A sum of squares for the XY model on a graph of five sites and seven bonds

Each site has a spin ½ with Pauli matrices X, Y, Z, and a string is a product of these. Enclose the lowest eigenvalue E₀ of
  (a) H = −2X₁X₂ + 3X₁X₃ − 2X₂X₃ + 3X₂X₄ − 2X₂X₅ − 2X₃X₄ − 2X₃X₅ − 3Y₁Y₂ − 3Y₁Y₃ − 3Y₂Y₃ − 3Y₂Y₄ − 3Y₂Y₅ − 3Y₃Y₄ − 3Y₃Y₅
  (b) H = X₁X₂ + X₁X₃ + X₂X₃ + X₂X₄ + X₂X₅ + X₃X₄ + X₃X₅ − Y₁Y₂ − Y₁Y₃ − Y₂Y₃ − Y₂Y₄ − Y₂Y₅ − Y₃Y₄ − Y₃Y₅

Bounds are rounded outwards (lower ones down, upper ones up). Unless stated otherwise, percentages come from the rounded numbers as printed.

(a) Giving each term its own lowest eigenvalue, E₀ ≥ −37. The aim is to write the energy as a constant plus squares A†A, whose means cannot be negative. H is unchanged by the site permutation (1 4)(2 3). Average the ground state over the group that this generates, and write ≃ between operators that then have equal means. Then H ≃ −4X₁X₂ + 6X₁X₃ − 2X₂X₃ − 4X₂X₅ − 6Y₁Y₂ − 6Y₁Y₃ − 3Y₂Y₃ − 6Y₂Y₅. In A†A, two strings with real coefficients leave a cross term only if they commute, and a relative factor i reverses that. Take
  A₁ = 1 − 5X₂X₃ + X₂X₄ − 3X₃X₄ + 4iX₂Z₃Y₄
    A₁†A₁ = 52 − 16X₂X₃ + 32X₂X₄ − 16X₃X₄ − 40Y₃Y₄ − 8Z₃Z₄ ≃ 52 − 16X₂X₃ + 32X₁X₃ − 16X₁X₂ − 40Y₁Y₂ − 8Z₁Z₂
  A₂ = 3 − 12Y₂Y₃ + 8Y₂Y₅ + 2iX₁Y₂Z₃ − 2iY₂Z₃X₄ − iY₂X₃Z₄ − 4iZ₂Y₃X₅
    A₂†A₂ = 242 − 72Y₂Y₃ + 48Y₂Y₅ − 192Y₃Y₅ + 48X₁X₃ − 48X₃X₄ + 24Z₃Z₄ − 96X₂X₅ − 8X₁X₄ − 16X₁X₂X₃X₅ + 4Y₃Y₄ + 16X₂X₃X₄X₅ − 8X₂Z₃Z₄X₅ ≃ 242 − 72Y₂Y₃ − 144Y₂Y₅ + 48X₁X₃ − 48X₁X₂ + 24Z₁Z₂ − 96X₂X₅ − 8X₁X₄ + 4Y₁Y₂ − 8Z₁Z₂X₃X₅
Let W = 3A₁†A₁ + A₂†A₂, and compare it with the energy term by term:
operator | coefficient in W | in 24H
X₁X₂ | 3·(−16) − 48 = −96 | −96
X₁X₃ | 3·32 + 48 = 144 | 144
X₂X₃ | 3·(−16) = −48 | −48
X₂X₅ | −96 | −96
Y₁Y₂ | 3·(−40) + 4 = −116 | −144
Y₁Y₃ | 0 | −144
Y₂Y₃ | −72 | −72
Y₂Y₅ | −144 | −144
Z₁Z₂ | 3·(−8) + 24 = 0 | 0
X₁X₄ | −8 | 0
Z₁Z₂X₃X₅ | −8 | 0
1 | 3·52 + 242 = 398 | 0
So 24H ≃ W − 398 − 28Y₁Y₂ − 144Y₁Y₃ + 8X₁X₄ + 8Z₁Z₂X₃X₅. As ⟨W⟩ ≥ 0 and no string's mean exceeds 1 in size, E₀ ≥ (−398 − 28 − 144 − 8 − 8)/24 = −293/12 ≥ −24.4167.

For an upper bound, take these blocks side by side (unnormalized, with Z = 1 on ↑):
  4|↑↑⟩ − 3i|↑↓⟩ − 3i|↓↑⟩ − 4|↓↓⟩ on sites 1 and 3, with ⟨X₁⟩ = ⟨X₃⟩ = 0, ⟨Y₁⟩ = ⟨Y₃⟩ = −24/25, ⟨X₁X₃⟩ = −7/25, ⟨Y₁Y₃⟩ = 1
  5|↑↑↑⟩ − 6i|↑↑↓⟩ − 4i|↑↓↑⟩ − 5|↑↓↓⟩ − 5i|↓↑↑⟩ − 4|↓↑↓⟩ − 6|↓↓↑⟩ + 5i|↓↓↓⟩ on sites 2, 4 and 5, with ⟨X₂⟩ = ⟨X₄⟩ = ⟨X₅⟩ = 0, ⟨Y₂⟩ = −49/51, ⟨Y₄⟩ = ⟨Y₅⟩ = −50/51, ⟨X₂X₄⟩ = −10/51, ⟨X₂X₅⟩ = 10/51, ⟨Y₂Y₄⟩ = ⟨Y₂Y₅⟩ = 50/51
A term's mean is the product of its parts' means in the blocks. This gives ⟨H⟩ = 3·(−7/25) + 3·(−10/51) − 2·(10/51) − 3·(−24/25)·(−49/51) − 3 − 3·(−49/51)·(−24/25) − 3·(50/51) − 3·(50/51) − 3·(−24/25)·(−50/51) − 3·(−24/25)·(−50/51) ≤ −21.8839.

Hence −24.4167 ≤ E₀ ≤ −21.8839, a gap of 12% of the trial energy's depth below the spectrum's mean (at 0). Numerically (uncertified) E₀ ≈ −22.4544, so the lower bound has 77% of the slack. Of the unrounded lower bound's slack in the ground state, in shares rounded to add up, the squares in turn hold 33%, 18%, and the leftover terms 49%.

(b) Term by term, E₀ ≥ −14. H is unchanged by the site permutations (1 4 5), (1 4) and (2 3). Average the ground state over the group that these generate, and write ≃ between operators that then have equal means. Then H ≃ 6X₁X₂ + X₂X₃ − 6Y₁Y₂ − Y₂Y₃. Take
  A₁ = 1 + 5X₂X₃ + 5X₃X₅ + iY₁Z₂X₄ − 5iZ₂X₃Y₄ − iY₂Z₃X₅ − iZ₃Y₄X₅ + iX₁Z₃Y₅
    A₁†A₁ = 80 + 10X₂X₃ + 10X₃X₅ + 50X₂X₅ + 10Y₁Y₂X₃X₄ − 48Y₂Y₄ − 20X₂Y₃Y₄X₅ + 10X₁X₂Y₃Y₅ − 10Y₂Y₃ − 10Y₃Y₄ ≃ 80 + 10X₂X₃ + 60X₁X₂ − 58Y₁Y₂ − 10Y₂Y₃
Let W = A₁†A₁:
operator | in W | in 10H
X₁X₂ | 60 | 60
X₂X₃ | 10 | 10
Y₁Y₂ | −58 | −60
Y₂Y₃ | −10 | −10
1 | 80 | 0
So 10H ≃ W − 80 − 2Y₁Y₂. Thus E₀ ≥ (−80 − 2)/10 = −41/5 = −8.2.

For an upper bound, take these blocks side by side:
  5|↑↑↑⟩ + 4i|↑↑↓⟩ + 3i|↑↓↑⟩ − 4|↑↓↓⟩ + 4i|↓↑↑⟩ − 3|↓↑↓⟩ − 4|↓↓↑⟩ − 5i|↓↓↓⟩ on sites 1, 3 and 4, with ⟨X₁⟩ = ⟨X₃⟩ = ⟨X₄⟩ = 0, ⟨Y₁⟩ = ⟨Y₄⟩ = ⟨Y₁Y₃⟩ = ⟨Y₃Y₄⟩ = 32/33, ⟨Y₃⟩ = 31/33, ⟨X₁X₃⟩ = ⟨X₃X₄⟩ = −8/33
  4|↑↑⟩ + 3i|↑↓⟩ + 3i|↓↑⟩ − 4|↓↓⟩ on sites 2 and 5, with ⟨X₂⟩ = ⟨X₅⟩ = 0, ⟨Y₂⟩ = ⟨Y₅⟩ = 24/25, ⟨X₂X₅⟩ = −7/25, ⟨Y₂Y₅⟩ = 1
This gives ⟨H⟩ = −8/33 − 7/25 − 8/33 − (32/33)·(24/25) − 32/33 − (24/25)·(31/33) − (24/25)·(32/33) − 1 − 32/33 − (31/33)·(24/25) = −1216/165 ≤ −7.3696.

Hence −8.2 ≤ E₀ ≤ −7.3696, a gap of 11% of the trial energy's depth below the spectrum's mean (at 0). Numerically E₀ ≈ −7.8417, so the upper bound has 57% of the slack.